Pairing of 14 active spin-½ fermions in momentum shells of a periodic square: quasi-spin bounds

Above two frozen levels, the model keeps six levels at ε = 0, 2, 3, 6, 7, 8 (in model units), with room for Ω = 4, 4, 8, 4, 4, 8 time-reversed pairs. All 14 spin-½ fermions are paired (seniority 0). With p_j pairs in level j, and S₊ = Σ S_j₊ creating a pair in any state,
H = 4 p₂ + 6 p₃ + 12 p₄ + 14 p₅ + 16 p₆ − G S₊S₋, G = 0.15.
Bound the lowest energy E in this sector.

Bounds are rounded outwards (lower ones down, upper ones up), and the terms that go into them to the safe side. Gaps come from the printed numbers, unless stated otherwise.

The levels are quasi-spins 2, 2, 4, 2, 2, 4, with S_j₊S_j₋ = p_j(Ω_j − p_j + 1). The Fermi sea p = (4, 3, 0, 0, 0, 0) gives E ≤ 12 − 0.15·(4·1 + 3·2) = 10.5. The total quasi-spin is ≤ 16, so its Casimir gives S₊S₋ ≤ 7·26 = 182 and E ≥ 12 − 0.15·182 = −15.3. The state φ that attains 182 fills each level to 7/32, and has energy (7/32)·296 − 27.3 ≤ 37.45.

Two-level pieces. Write H as a sum of five pieces, each with one step of the spectrum and a share of G, so that E is at least the sum of their minima. With q pairs above level k, a piece is tridiagonal in q, for two quasi-spins that Perron–Frobenius makes maximal.
k | piece | quasi-spins | q | lowest ≥
1 | 4 q − 0.0435 S₊S₋ | 2, 14 | 3 to 7 | 8.179
2 | 2 q − 0.048 S₊S₋ | 4, 12 | 0 to 7 | −1.856
3 | 6 q − 0.0555 S₊S₋ | 8, 8 | 0 to 7 | −4.522
4 | 2 q − 0.0015 S₊S₋ | 10, 6 | 0 to 7 | −0.149
5 | 2 q − 0.0015 S₊S₋ | 12, 4 | 0 to 7 | −0.191
Piece 1 has diagonal (8.433, 11.389, 14.519, 17.823, 21.301) and off-diagonal −0.0435·(20, √720, √828, √616). Shifted by −8.179, its pivots are 0.254, 0.230, 0.418, 5.90, 13 > 0.
Piece 2 has diagonal (−0.672, −0.016, 0.832, 1.872, 3.104, 4.528, 6.144, 7.952) and off-diagonal −0.048·(√336, √828, √1320, √1680, √1800, √1596, √1008). Shifted by 1.856, its pivots are 1.18, 1.19, 1.08, 0.911, 0.712, 0.560, 1.43, 8.2 > 0.
Piece 3 has diagonal (−3.885, 1.449, 7.005, 12.783, 18.783, 25.005, 31.449, 38.115) and off-diagonal −0.0555·(√1120, √1980, √2520, 52, √2520, √1980, √1120). Shifted by 4.522, its pivots are 0.637, 0.555, 0.541, 2.97, 20.5, 29.1, 35.8, 43 > 0.
Summing all five, E ≥ 1.46.

Pair vibrations (RPA). Close the lowest level, with four pairs and energy 0. Let b = S_j₋/√Ω_j above and S_j₊/√Ω_j below. Then b†b is at most the number of excitations and [b, b†] ≤ 1, so Bogoliubov's sum of squares for true bosons, if stable, still bounds H from below. Give the bosons the coupling 0.13, and bound the other 0.02 of G by the Casimir. The modes solve
4/z + 4/(4 − z) + 8/(6 − z) + 4/(12 − z) + 4/(14 − z) + 8/(16 − z) = 1/0.13.
At z = 2.37 the left side is at most 1.6878 + 2.4540 + 2.2039 + 0.4154 + 0.3440 + 0.5870 < 1/0.13, so this chemical potential is stable, and the root below that is ≤ 1.179. Its shift from the closed level gives the zero-point energy, and the three extra pairs count at the chemical potential, so E ≥ 0 + 3·2.37 − (1.179 − 0) − 0.02·182 ≥ 2.29.

Cauchy–Schwarz. With weights w = 0.22, 0.259, 0.31, 0.066, 0.054, 0.091 of sum 1, S₊S₋ ≤ Σ S_j₊S_j₋/w_j, so H ≥ Σ f_j(p_j) with convex f_j:
f₁ = −(0.15/0.22) p(5 − p), increments −2.73, −1.36, 0, 1.36
f₂ = 4 p − (0.15/0.259) p(5 − p), increments 1.68, 2.84, 4.00, 5.16
f₃ = 6 p − (0.15/0.31) p(9 − p), increments 2.13, 3.10, 4.06, 5.03, 6.00, 6.97, 7.94, 8.90
f₄ = 12 p − (0.15/0.066) p(5 − p), increments 2.91, 7.45, 12.00, 16.55
f₅ = 14 p − (0.15/0.054) p(5 − p), increments 2.89, 8.44, 14.00, 19.56
f₆ = 16 p − (0.15/0.091) p(9 − p), increments 2.81, 6.11, 9.41, 12.70, 16.00, 19.30, 22.59, 25.89
The 7 smallest increments end at 2.81 (next: 2.84) and give p = (4, 1, 1, 0, 0, 1), so E ≥ −2.728 + 1.683 + 2.129 + 0 + 0 + 2.813 ≥ 3.89.

Barta. No off-diagonal element of H is positive, so E is at least the least local energy Hψ/ψ of any ψ > 0. With the amplitude Π x_j^p_j on each placement of the 7 pairs, Hψ/ψ = Σ 2ε_j p_j − G[7 + (Σ p_j/x_j)(Σ (Ω_j − p_j) x_j)]. For x = 1, 0.476, 0.224, 0.114, 0.0976, 0.0855, the five lowest of the 708 fillings p and the highest are
(0, 0, 0, 0, 0, 7): 112 − 0.15·(7 + 81.872·8.6279) ≥ 4.99
(0, 0, 0, 0, 1, 6): 110 − 0.15·(7 + 80.422·8.6158) ≥ 5.01
(0, 0, 0, 0, 2, 5): 108 − 0.15·(7 + 78.972·8.6037) ≥ 5.03
(0, 0, 0, 0, 3, 4): 106 − 0.15·(7 + 77.522·8.5916) ≥ 5.04
(0, 0, 7, 0, 0, 0): 42 − 0.15·(7 + 31.25·7.6584) ≥ 5.05
(3, 0, 0, 0, 0, 4): 64 − 0.15·(7 + 49.784·5.8844) ≥ 19.00
So E ≥ 4.99.

The projected BCS state (S₁₊ + 0.29 S₂₊ + 0.14 S₃₊ + 0.047 S₄₊ + 0.038 S₅₊ + 0.032 S₆₊)⁷|0⟩/7! has a squared norm of about 0.0215, the t⁷ coefficient of (1 + t)⁴ (1 + 0.0841 t)⁴ (1 + 0.0196 t)⁸ (1 + 0.002209 t)⁴ (1 + 0.001444 t)⁴ (1 + 0.001024 t)⁸. It has ⟨p⟩ ≈ 3.70, 1.88, 1.23, 0.0763, 0.0501, 0.0712 and, from unrounded values, Σ 2ε_j⟨p_j⟩ ≤ 17.6164 and ⟨S₊S₋⟩ ≥ 68.402, so E ≤ 17.6164 − 0.15·68.402 ≤ 7.357. Barta's least and greatest local energies Hψ/ψ for a converged ψ > 0 (708 components, 40 ms) give 7.296 ≤ E ≤ 7.297, with ⟨p⟩ ≈ 3.71, 1.94, 1.16, 0.0752, 0.0505, 0.0725. That upper bound is a gain of 3.203 on the sea, of which this projected state misses 1.9%.

The column G = 0.15 gives the gap from each lower bound above to 7.297, as a share of that gain. The other two use their own gains, and retuned, unrounded bounds.
method | G = 0.0375 | G = 0.15 | G = 0.6 | time
Casimir | 7521% | 705% | 72% | <1 ms
two-level pieces | 698% | 182% | 8.4% | 0.2 s
bosons | 125% | 156% | 43% | 0.2 s
Cauchy–Schwarz | 566% | 106% | 28% | 0.1 s
Barta | 322% | 72% | 3.5% | 50 ms